Diffusion coefficient of an exclusion process with neighbour-dependent hopping

Each site of an infinite chain is empty (0) or holds a particle (1). Strings of adjacent sites change at these rates:
0100 ⇌ 0010: 1 both ways
0101 ⇌ 0011: 1 both ways
1100 ⇌ 1010: 1 both ways
In equilibrium the sites are independent, and 0, 1 have probabilities 2/3, 1/3. Particles are conserved, so there is no gap: if nothing else is conserved, hydrodynamics predicts that a wave of small wave number k relaxes at the rate Dk². Bound the Green–Kubo coefficient D.

Bounds are rounded outwards (lower ones down, upper ones up). Percentages come from the printed bounds, and the one after “at least” is rounded down.

The density is 1/3, and the particle number's variance per site is χ = 2/9. By the Varadhan–Spohn formula, Dχ is the infimum of ΣPc(d + δG)². The sum is over the forward moves, of probability P, rate c and particle displacement d, and δG is the change in any weighted count G of local patterns. G = 0 gives Dχ ≤ (8/81) + (4/81) + (4/81) = 16/81, so D ≤ 8/9.

Upper bounds. Let N count a pattern, with * for any site. Scaling one count optimally removes b²/A, where b = ΣPc·d·δG and A = ΣPc·δG². For G = N(1*11) − N(11*1), the flux Pc splits by (d, δG) as (1, −1): 320/6561, (1, 0): 808/6561, (1, 1): 160/6561, (1, 2): 8/6561. The distinct gains from a pattern of up to 4 sites that contains no 0, alone or less its mirror image:
G | b | A | D ≤
N(1*11) | −8/729 | 88/2187 | 0.8755
N(1*11) − N(11*1) | −16/729 | 512/6561 | 0.8612

Lower bounds. Take other reversible rates a, of either sign, on the same moves, such that forward minus backward rates in a window equal h(window less its last site) − h(window less its first). Then ΣPa·δG = 0 for every G, and Cauchy–Schwarz gives Dχ ≥ (ΣPad)²/Σ(Pa²/c).
With each rule padded to 4 sites, take a = 2 for 0100→0010, 1 for 0101→0011, 1 for 1100→1010. Then h = 2[*1*] − [*11] + [1*1] − [11*], where brackets test a pattern. So Dχ ≥ (8/27)²/(40/81), and D ≥ 4/5.
With each rule padded to 6 sites, take a = 5 for 001000→000100, 6 for 001001→000101, 6 for 101000→100100, 7 for 101001→100101, 3 for 001010→000110, 3 for 001011→000111, 4 for 101010→100110, 4 for 101011→100111, 3 for 011000→010100, 4 for 011001→010101, 3 for 111000→110100, 4 for 111001→110101. Then h = 5[**1**] + [**1*1] − 2[**11*] − [**111] − [*1**1] + 3[*1*1*] + [*1*11] − 2[*11**] − [*111*] − [1**1*] + [1*1**] + [11*1*] − [111**]. So Dχ ≥ (8/9)²/(3160/729), and D ≥ 324/395.

Optimizing over all patterns, or all such rates, within a window:
sites | independent choices of a | D ≥ | D ≤ | seconds
2 | – | – | 0.8889 | <0.01
3 | – | – | 0.8889 | <0.01
4 | 1 | 0.8000 | 0.8612 | <0.01
5 | – | – | 0.8597 | 0.01
6 | 2 | 0.8205 | 0.85909 | 0.03
7 | – | – | 0.85896 | 0.1
8 | 5 | 0.8563 | 0.85892 | 0.6
10 | 14 | 0.85823 | – | 1

So 0.85823 ≤ D ≤ 0.85892, a width of 0.080% of the upper bound. The uncorrelated estimate G = 0 is too high by at least 3.4%. With the same rates at other densities (a on 8 sites, G on 7):
density | bound from G = 0 | D ≥ | D ≤
1/19 | 0.9973 | 0.9953 | 0.9955
1/7 | 0.9796 | 0.9685 | 0.9696
3/5 | 0.6400 | 0.6068 | 0.6085
9/11 | 0.3306 | 0.3188 | 0.3192